16 + 3 unequal charges on the sphere S² with the Yukawa repulsion exp(−2r)/r

19 classical particles lie on the unit sphere in ℝ³: 16 of kind A with charge q = 1 and 3 of kind B with charge q = 3. A pair at chord distance r has the energy qq′ times exp(−2r)/r. Enclose the lowest total energy E₀.

Bounds are rounded outwards (lower ones down, upper ones up). Unless stated otherwise, gaps come from the printed bounds.

Write exp(−2r)/r as f(t), with t = x·y = 1 − r²/2. The zonal polynomials of S² are P₁ = t, P₂ = (3t² − 1)/2, P₃ = (5t³ − 3t)/2, P₄ = (35t⁴ − 30t² + 3)/8, … By the addition theorem, Σ_ij z_i z_j P_k(t_ij) ≥ 0 for any weights z.

First take z = q. Then any h = Σ c_k P_k ≤ f with c₁, c₂, … ≥ 0 gives E₀ ≥ [625c₀ − 43h(1)]/2, as Σq = 25 and Σq² = 43. That is the Delsarte–Yudin problem for M = 625/43 ≈ 14.535 equal particles. If their low multipoles vanished, a particle's partners would have Σ t^j = M⟨t^j⟩ − 1, with the uniform average ⟨t^j⟩, that is −1, 3.845, −1, 1.907, −1, 1.0764, … The best h of degree m touches f at the nodes t of their Gauss or Radau rule, with weights w, and proves 21.5 Σ w f. The table uses the unrounded t and w.
m | t (w) | f(t) | lower bound
1 | −0.074 (13.53) | 0.03640 | 10.5
2 | −1 (3.32), 0.227 (10.22) | 0.009158, 0.06689 | 15.34
3 | −0.623 (6.5), 0.433 (7.04) | 0.01511, 0.1117 | 19.01
4 | −1 (1.37), −0.392 (6.48), 0.511 (5.69) | 0.009158, 0.02131, 0.1397 | 20.32
5 | −0.844 (2.87), −0.238 (5.57), 0.540 (5.09) | 0.01118, 0.02731, 0.1530 | 20.71

A single h touches f at the same t for all pairs, whatever their charges. Instead give pairs of the kinds a and b their own h_ab = c_ab + Σ G_k[a, b] P_k ≤ f. If the matrices G_k are positive semidefinite, each multipole term T_k = ½ Σ_ij q_i q_j G_k[a_i, a_j] P_k(t_ij) is nonnegative, and E is a constant plus Σ_pairs qq′(f − h_ab) + Σ T_k. A certificate of degree 4, checked in interval arithmetic, is
h_AA = 0.11075 + 0.2224 P₁ + 0.1946 P₂ + 0.1247 P₃ + 0.0509 P₄
h_AB = 0.09944 + 0.1782 P₁ + 0.1375 P₂ + 0.0702 P₃ + 0.0206 P₄
h_BB = 0.08635 + 0.1428 P₁ + 0.0972 P₂ + 0.04 P₃ + 0.0084 P₄
The G_k pass an exact positivity test, with determinants 3.5×10⁻⁶, 8.9×10⁻⁶, 6.0×10⁻⁵, 3.2×10⁻⁶. The constant is qq′c_ab for each pair, less ½q² Σ_k G_k[a, a] for each particle:
E₀ ≥ 120 × 0.11075 + 144 × 0.09944 + 27 × 0.08635 − 8 × 0.5926 − 13.5 × 0.2884 = 21.30661.

Semidefinite programs give the best certificates. The middle columns are the dual optimum's nearest shell with at least 0.05 partners, as t (partners), and are uncertified.
degree | A around A | A around B | B around B | lower bound | seconds
1 | −0.018 (15) | −0.098 (16) | −0.182 (2) | 10.6 | 0.05
2 | 0.303 (11.74) | 0.191 (11.09) | 0.064 (2) | 15.58 | 0.07
4 | 0.625 (6.04) | 0.447 (6.88) | 0.24 (1.19) | 21.32 | 0.1
5 | 0.685 (4.63) | 0.47 (7.07) | 0.222 (0.82) | 22.197 | 0.2
7 | 0.697 (3.94) | 0.528 (6.61) | −0.366 (1.49) | 22.5622 | 0.2
12 | 0.698 (3.91) | 0.528 (6.61) | −0.35 (1.53) | 22.5689 | 0.4
20 | 0.699 (3.9) | 0.528 (6.61) | −0.367 (1.59) | 22.5699 | 0.8

The best of 800 numerical descents (point group C3v) has its nearest pairs in these ranges (up to four in a row).
pairs | t (partners) | energy of all such pairs
A around A | 0.74 to 0.68 (3.75), 0.19 to 0.01 (4.13), −0.08 (0.38), −0.33 (0.75) | 11.33418
A around B | 0.56 to 0.48 (7), −0.09 to −0.14 (5), −0.72 to −0.73 (3), −1 (1) | 10.78983
B around B | −0.47 (2) | 0.51031
So 22.5699 ≤ E₀ ≤ 22.6344. Relative to the upper bound, the gap is 8.5% with a single h of degree 5, and with matrices 53% at degree 1, 31% at 2, 5.8% at 4, 1.9% at 5, 0.32% at 7, 0.29% at 12 and 0.28% at 20.

From unrounded values, the last gap comes from f − h on AA pairs (23%), T₆ (21%), f − h on AB pairs (21%), T₄ (9%) and other terms, each no larger (26% in all). In the degree-20 certificate, the top eigenvectors of G₁, G₂, …, times the charges, weight a B 2.24, 1.92, 1.49, 0.96, 0.32, −0.48, −1.59 times as much as an A, against the charge ratio 3.